From D towards DQG, one inequality at a time: disulfur difluoride (FSSF), (4e, 4o)

The model geometry is C2, with these bond lengths in Å: S1–F1, S2–F2 1.65; S1–S2 1.92. Angle: F1–S1–S2 108°. Dihedral: F1–S1–S2–F2 −89°. H is the Coulomb Hamiltonian of 4 electrons in the 4 natural orbitals of a ¹A CASSCF/cc-pVDZ solution, with 23 inner orbitals (12 a, 11 b) kept full. This finite model is defined by its integrals in double precision, and its lower bounds say nothing about the continuum.

Orbitals (C2 labels; main atomic weights):
1 (a), 2 (b): σ(S–F); F 2p 71%, S 3p 26%
3 (b): σ*(S–F); S 3p 55%, F 2p 22%, non-valence 13%
4 (a): σ*(S–F); S 3p 55%, F 2p 22%, non-valence 14%

The determinant Φ with occupations |2200⟩ lies at −993.8650 hartree. E is H's lowest singlet eigenvalue, in millihartree (mEh) from there, and −E will be called the correlation energy. Starting from the D lower bound, how much does each short violated inequality of type Q or G buy?

Energy bounds are rounded outwards (lower ones down, upper ones up). The gaps and percentages that follow come from the printed numbers.

⟨H⟩ is linear in the one- and two-electron density matrices (the moments), so its minimum under conditions that every state obeys is a lower bound, here certified in interval arithmetic. The minimizing moments are called the optimum. With annihilators a, occupations n = a†a and their total N, ⟨B†B⟩ ≥ 0 for any linear combination B of monomials aa (D), a†a† (Q) or a†a (G). The moments are spin-invariant, and obey the sum rules ⟨X(N − 4)⟩ = ⟨XS_z⟩ = 0 for X = 1 or a†a.

Full CI (12 ¹A functions) gives a state Ψ with the leading weights |2200⟩ 0.9665, |1111⟩ 0.0166, |2020⟩ 0.0045, |0202⟩ 0.0043, |0220⟩ 0.0040, |2002⟩ 0.0039 and occupations 1.966, 1.966, 0.034, 0.033. Ψ proves E ≤ −54.7228 and is numerically exact, so a lower bound's gap to that is its own slack. D gives E ≥ −1270.6, a gap of 2222% of the correlation energy, and DQG gives E ≥ −54.7410 (0.033%, in 0.05 s). Each step below finds a few monomials that expose a violation in the last optimum, imposes the condition on all their combinations (a small block of its matrix), and minimizes again. Progress is given as a share of the way from D to DQG. Moments are uncertified, and those of the D optimum include the occupations 1.894, 1.891, 0.109, 0.106.

Step 1. The optimum violates G on orbitals 1, 2 [σ(S–F)]. Take B₁ = a†₂↓a₁↓ and B₂ = a†₁↑a₂↑.
rounded mean of | Ψ | D
B₁†B₁ = n₁↓(1−n₂↓) = n₁↓ − n₁↓n₂↓ | 0.017 | 0.052
B₂†B₂ = (1−n₁↑)n₂↑ = n₂↑ − n₁↑n₂↑ | 0.017 | 0.051
B₁†B₂ = a†₁↓a₂↓a†₁↑a₂↑ = a†₁↑a†₁↓a₂↓a₂↑ | 0.008 | −1.343
In the last column the cross term's size exceeds the Cauchy–Schwarz limit √(0.052×0.051) = 0.051. For B = B₁ + B₂, ⟨B†B⟩ = 0.052 + 0.051 − 2×1.343 = −2.583, against 0.050 in Ψ. Then E ≥ −594.7, up by 675.9, and 56% of the way.

Step 2. The optimum violates Q on orbitals 1, 2 [σ(S–F)]. For B = a†₁↑a†₂↓, B†B = (1−n₁↑)(1−n₂↓) = 1 − n₁↑ − n₂↓ + n₁↑n₂↓ has the mean 0.009 in Ψ, but −0.324 in that optimum. Then E ≥ −415.6, up by 179.1, and 70% of the way.

Step 3. The optimum violates G on orbitals 1, 2 [σ(S–F)] and 3, 4 [σ*(S–F)]. Take B₁ = a†₁↑a₃↑ and B₂ = a†₂↓a₄↓.
rounded mean of | Ψ | after step 2
B₁†B₁ = (1−n₁↑)n₃↑ = n₃↑ − n₁↑n₃↑ | 0.008 | 0.022
B₂†B₂ = (1−n₂↓)n₄↓ = n₄↓ − n₂↓n₄↓ | 0.008 | 0.021
B₁†B₂ = a†₃↑a₁↑a†₂↓a₄↓ = −a†₂↓a†₃↑a₄↓a₁↑ | 0.000 | 0.369
In the last column the cross term's size exceeds the Cauchy–Schwarz limit √(0.022×0.021) = 0.021. For B = B₁ − B₂, ⟨B†B⟩ = 0.022 + 0.021 − 2×0.369 = −0.695, against 0.016 in Ψ. Then E ≥ −370.4, up by 45.2, and 74% of the way.

Step 4. The optimum violates G on orbitals 1, 2 [σ(S–F)] and 3 [σ*(S–F)]. Take B₁ = a†₂↓a₁↓ and B₂ = a†₁↑a₃↑.
rounded mean of | Ψ | after step 3
B₁†B₁ = n₁↓(1−n₂↓) = n₁↓ − n₁↓n₂↓ | 0.017 | 0.193
B₂†B₂ = (1−n₁↑)n₃↑ = n₃↑ − n₁↑n₃↑ | 0.008 | 0.134
B₁†B₂ = a†₁↓a₂↓a†₁↑a₃↑ = −a†₁↑a†₁↓a₃↑a₂↓ | 0.000 | −0.334
In the last column the cross term's size exceeds the Cauchy–Schwarz limit √(0.193×0.134) = 0.161. For B = B₁ + B₂, ⟨B†B⟩ = 0.193 + 0.134 − 2×0.334 = −0.341, against 0.025 in Ψ. Then E ≥ −336.1, up by 34.3, and 77% of the way.

Step 5. The optimum violates G on orbitals 1, 2 [σ(S–F)] and 4 [σ*(S–F)]. Take B₁ = a†₁↑a₂↑ and B₂ = a†₂↓a₄↓.
rounded mean of | Ψ | after step 4
B₁†B₁ = (1−n₁↑)n₂↑ = n₂↑ − n₁↑n₂↑ | 0.017 | 0.221
B₂†B₂ = (1−n₂↓)n₄↓ = n₄↓ − n₂↓n₄↓ | 0.008 | 0.156
B₁†B₂ = a†₂↑a₁↑a†₂↓a₄↓ = a†₂↑a†₂↓a₄↓a₁↑ | 0.000 | 0.427
In the last column the cross term's size exceeds the Cauchy–Schwarz limit √(0.221×0.156) = 0.186. For B = B₁ − B₂, ⟨B†B⟩ = 0.221 + 0.156 − 2×0.427 = −0.477, against 0.025 in Ψ. Then E ≥ −256.8, up by 79.3, and 83% of the way.

Step 6. The optimum violates Q on orbitals 1, 2 [σ(S–F)] and 3 [σ*(S–F)]. Take B₁ = a†₁↑a†₃↓ and B₂ = a†₁↑a†₂↓.
rounded mean of | Ψ | after step 5
B₁†B₁ = (1−n₁↑)(1−n₃↓) = 1 − n₁↑ − n₃↓ + n₁↑n₃↓ | 0.008 | 0.048
B₂†B₂ = (1−n₁↑)(1−n₂↓) = 1 − n₁↑ − n₂↓ + n₁↑n₂↓ | 0.009 | 0.000
B₁†B₂ = −(1 − n₁↑)a†₂↓a₃↓ | 0.000 | −0.175
In the last column B₂ has a mean square of about zero, which by Cauchy–Schwarz leaves no room for such a cross term. For B = B₁ + B₂, ⟨B†B⟩ = 0.048 + 0.000 − 2×0.175 = −0.302, against 0.017 in Ψ. Then E ≥ −206.4, up by 50.4, and 88% of the way.

Step 7. The optimum violates Q on orbitals 1, 2 [σ(S–F)]. Take B₁ = a†₂↑a†₂↓ and B₂ = a†₁↑a†₁↓.
rounded mean of | Ψ | after step 6
B₁†B₁ = (1−n₂↑)(1−n₂↓) = 1 − n₂↑ − n₂↓ + n₂↑n₂↓ | 0.009 | 0.128
B₂†B₂ = (1−n₁↑)(1−n₁↓) = 1 − n₁↑ − n₁↓ + n₁↑n₁↓ | 0.009 | 0.049
B₁†B₂ = a₂↓a₂↑a†₁↑a†₁↓ = a†₁↑a†₁↓a₂↓a₂↑ | 0.008 | −0.236
In the last column the cross term's size exceeds the Cauchy–Schwarz limit √(0.128×0.049) = 0.079. For B = B₁ + B₂, ⟨B†B⟩ = 0.128 + 0.049 − 2×0.236 = −0.295, against 0.034 in Ψ. Then E ≥ −177.9, up by 28.5, and 90% of the way.

Step 8. The optimum violates G on orbitals 1, 2 [σ(S–F)] and 4 [σ*(S–F)]. Take B₁ = a†₂↑a₂↓ and B₂ = a†₁↑a₄↓.
rounded mean of | Ψ | after step 7
B₁†B₁ = (1−n₂↑)n₂↓ = n₂↓ − n₂↑n₂↓ | 0.008 | 0.006
B₂†B₂ = (1−n₁↑)n₄↓ = n₄↓ − n₁↑n₄↓ | 0.009 | −0.004
B₁†B₂ = a†₂↓a₂↑a†₁↑a₄↓ = −a†₁↑a†₂↓a₄↓a₂↑ | 0.000 | −0.160
The last column's −0.004 for B₂ is already impossible, and the cross term makes it worse. For B = B₁ + B₂, ⟨B†B⟩ = 0.006 − 0.004 − 2×0.160 = −0.318, against 0.017 in Ψ. Then E ≥ −135.6, up by 42.3, and 93% of the way.

Step 9. The optimum violates G on orbitals 1, 2 [σ(S–F)] and 4 [σ*(S–F)]. Take B₁ = a†₄↑a₂↓, B₂ = a†₁↑a₂↓ and B₃ = a†₂↑a₄↓.
rounded mean of | Ψ | after step 8
B₁†B₁ = n₂↓(1−n₄↑) = n₂↓ − n₂↓n₄↑ | 0.975 | 0.838
B₂†B₂ = (1−n₁↑)n₂↓ = n₂↓ − n₁↑n₂↓ | 0.008 | 0.094
B₃†B₃ = (1−n₂↑)n₄↓ = n₄↓ − n₂↑n₄↓ | 0.008 | 0.069
B₁†B₂ = −n₂↓a†₁↑a₄↑ | 0.000 | 0.070
B₁†B₃ = a†₂↓a₄↑a†₂↑a₄↓ = −a†₂↑a†₂↓a₄↓a₄↑ | 0.062 | 0.193
B₂†B₃ = a†₂↓a₁↑a†₂↑a₄↓ = −a†₂↑a†₂↓a₄↓a₁↑ | 0.000 | −0.094
For B = B₁ − 2B₂ − 2B₃, the last column gives ⟨B†B⟩ = 0.838 + 4×0.094 + 4×0.069 − 4×0.070 − 4×0.193 − 8×0.094 = −0.314, against 0.791 in Ψ. Then E ≥ −125.8, up by 9.8, and 94% of the way.

Step 10. The optimum violates Q on orbitals 1, 2 [σ(S–F)] and 3, 4 [σ*(S–F)]. Take B₁ = a†₃↓a†₄↑ and B₂ = a†₁↑a†₂↓.
rounded mean of | Ψ | after step 9
B₁†B₁ = (1−n₃↓)(1−n₄↑) = 1 − n₃↓ − n₄↑ + n₃↓n₄↑ | 0.975 | 0.866
B₂†B₂ = (1−n₁↑)(1−n₂↓) = 1 − n₁↑ − n₂↓ + n₁↑n₂↓ | 0.009 | 0.002
B₁†B₂ = a₄↑a₃↓a†₁↑a†₂↓ = a†₁↑a†₂↓a₄↑a₃↓ | −0.065 | −0.151
In the last column the cross term's size exceeds the Cauchy–Schwarz limit √(0.866×0.002) = 0.042. For B = B₁ + 4B₂, ⟨B†B⟩ = 0.866 + 16×0.002 − 8×0.151 = −0.310, against 0.599 in Ψ. Then E ≥ −122.0, up by 3.8, and 94% of the way.

Some later steps, taken in the same way:
step | type | the block's lowest eigenvalue | E ≥ | of the way | gap over −E
15 | Q | −0.018 | −101.9 | 96% | 86%
20 | G | −0.011 | −86.8 | 97% | 59%
30 | Q | −0.0012 | −77.8 | 98% | 42%
38 | Q | −0.000002 | −77.6 | 98% | 42%

At step 10, withdrawing the block of step 1, 2, 3, 4, 5, 6, 7, 8, 9 or 10 would cost 7.8, under 0.1, under 0.1, 67.4, under 0.1, 79.5, 10.7, 48.9, 9.5 or 3.8 mEh. After step 38 the search finds nothing more to add. After step 38, the whole matrices still have an eigenvalue of −0.032 in Q and −0.028 in G.